Classical Heisenberg spins on the square bilayer, with J₁, J₁′, J₂′ and J₃

The infinite square bilayer consists of the integer points (x, y, z) with z = 0 or 1, with metric R² = x² + y² + z². Each site has a classical unit vector S in three dimensions, and H = Σ J Sᵢ·Sⱼ, counting each pair once, with couplings labelled by symmetry class.

class | R² | example | pairs per site
1 | 1 | (0,0,0) to (1,0,0), Δz = 0 | 2
1′ | 1 | (0,0,0) to (0,0,1), Δz = ±1 | 1/2
2′ | 2 | (0,0,0) to (1,1,0), Δz = 0 | 2
3 | 3 | (0,0,0) to (1,1,1) | 2

Bound the ground-state energy per site, E₀, for (J₁, J₁′, J₂′, J₃) = (3, 2, 1, 2), (3, 2, 2, −1), (−6, 3, 4, 4) and (−10, −8, 5, −6).

The Luttinger–Tisza method relaxes |S| = 1 on every site to ⟨|S|²⟩ = 1 on average. The energy is then a quadratic form in Fourier modes, so E₀ ≥ min λ(k), where λ is the lowest eigenvalue of Λ = ½ Σ J e^(ik·r), summed over the separations r from one sublattice to another. Here k·r = ux + vy, and the sublattices are those of (0,0,0) and (0,0,1). The nonzero upper entries are
Λ₁₁ = Λ₂₂ = J₁(cos u + cos v) + 2J₂′ cos u cos v
Λ₁₂ = (1/2)J₁′ + 2J₃ cos u cos v

Symmetric points of the zone, with some exact eigenvalues, are:
k₁ = (0°, 0°): (4J₁ − J₁′ + 4J₂′ − 4J₃)/2, (4J₁ + J₁′ + 4J₂′ + 4J₃)/2
k₂ = (180°, 0°): (J₁′ − 4J₂′ − 4J₃)/2, (4J₃ − J₁′ − 4J₂′)/2
k₃ = (180°, 180°): (4J₂′ − 4J₁ − J₁′ − 4J₃)/2, (J₁′ + 4J₂′ + 4J₃ − 4J₁)/2

For (3, 2, 1, 2), in terms of each class's mean C = ⟨Sᵢ·Sⱼ⟩, the energy per site is E = 6C₁ + C₁′ + 2C₂′ + 4C₃ ≥ −13. A squared sum of the spins a, b, c, … of a cluster is never negative, and averaging it over the cluster's symmetry images constrains these means. Brackets give the classes of its pairs.
On the right triangle a (0,0,0), b (1,0,0), c (0,1,0) [ab, ac in class 1; bc in 2′], ⟨|2a + b + c|²⟩ = 6 + 8C₁ + 2C₂′, so L₁ = 3 + 4C₁ + C₂′ ≥ 0.
On the right triangle a (0,0,0), b (1,1,0), c (0,0,1) [ac in 1′; ab in 2′; bc in 3], ⟨|a + b + 2c|²⟩ = 6 + 4C₁′ + 2C₂′ + 4C₃, so L₂ = 3 + 2C₁′ + C₂′ + 2C₃ ≥ 0. So E + 9 = (3/2)L₁ + (1/2)L₂ + 3(1 + C₃) ≥ 0.
In floating point, λ = 3, −5, −9 at the symmetric points. The least found is −9, at k₃.
Collinear spins at azimuth k·r + φ on the site at r (one φ for each sublattice), with k = (180°, 180°), φ = (0°, 180°), all at polar angle 90° (as whenever none is given), have C = (−1, −1, 1, −1) and E = −9. So E₀ = −9. Relative to the size of the upper bound, the gaps were 44% (bonds) and 0 (squares). The lower bound used only ⟨|S|²⟩ = 1, so it holds for every mode. The uniform mode has eigenvalue 13, so at magnetization M, E ≥ −9 + 22M², and a field h ≥ 44, which adds −hM, saturates the spins.

For (3, 2, 2, −1), E = 6C₁ + C₁′ + 4C₂′ − 2C₃ ≥ −13.
On the square a (0,0,0), b (1,0,0), c (0,1,0), d (1,1,0) [ab, ac, bd, cd in 1; ad, bc in 2′], ⟨|a + b + c + d|²⟩ = 4 + 8C₁ + 4C₂′, so L₃ = 1 + 2C₁ + C₂′ ≥ 0. So E + 7 = 3L₃ + (1 + C₁′) + (1 + C₂′) + 2(1 − C₃) ≥ 0.
Here λ = 9, −7, −3 at the symmetric points. The least found is −7, at k₂.
Collinear spins with k = (180°, 0°), φ = (0°, 180°) have C = (0, −1, −1, 1) and E = −7. So E₀ = −7. The gaps were 86% (bonds) and 0 (squares).

For (−6, 3, 4, 4), E = −12C₁ + (3/2)C₁′ + 8C₂′ + 8C₃ ≥ −59/2.
On the sites of L₃, ⟨|b + c − a − d|²⟩ = 4 − 8C₁ + 4C₂′, so L₄ = 1 − 2C₁ + C₂′ ≥ 0.
On the rectangle a (0,0,0), b (1,1,0), c (0,0,1), d (1,1,1) [ac, bd in 1′; ab, cd in 2′; ad, bc in 3], ⟨|a + b + c + d|²⟩ = 4 + 4C₁′ + 4C₂′ + 4C₃, so L₅ = 1 + C₁′ + C₂′ + C₃ ≥ 0. So E + 29/2 = 6L₄ + (3/2)L₅ + (1/2)(1 + C₂′) + (13/2)(1 + C₃) ≥ 0.
Here λ = −27/2, −29/2, 21/2 at the symmetric points. The least found is −29/2, at k₂.
Collinear spins with k = (180°, 0°), φ = (0°, 0°) have C = (0, 1, −1, −1) and E = −29/2. So E₀ = −29/2. The gaps were 103% (bonds) and 0 (squares).

For (−10, −8, 5, −6), E = −20C₁ − 4C₁′ + 10C₂′ − 12C₃ ≥ −46. Better, E + 26 = 10L₄ + 4(1 − C₁′) + 12(1 − C₃) ≥ 0.
Here λ = −26, −18, 14 at the symmetric points. The least found is −26, at k₁.
Collinear spins with k = (0°, 0°), φ = (0°, 0°) have C = (1, 1, 1, 1) and E = −26. So E₀ = −26. The gaps were 77% (bonds) and 0 (squares).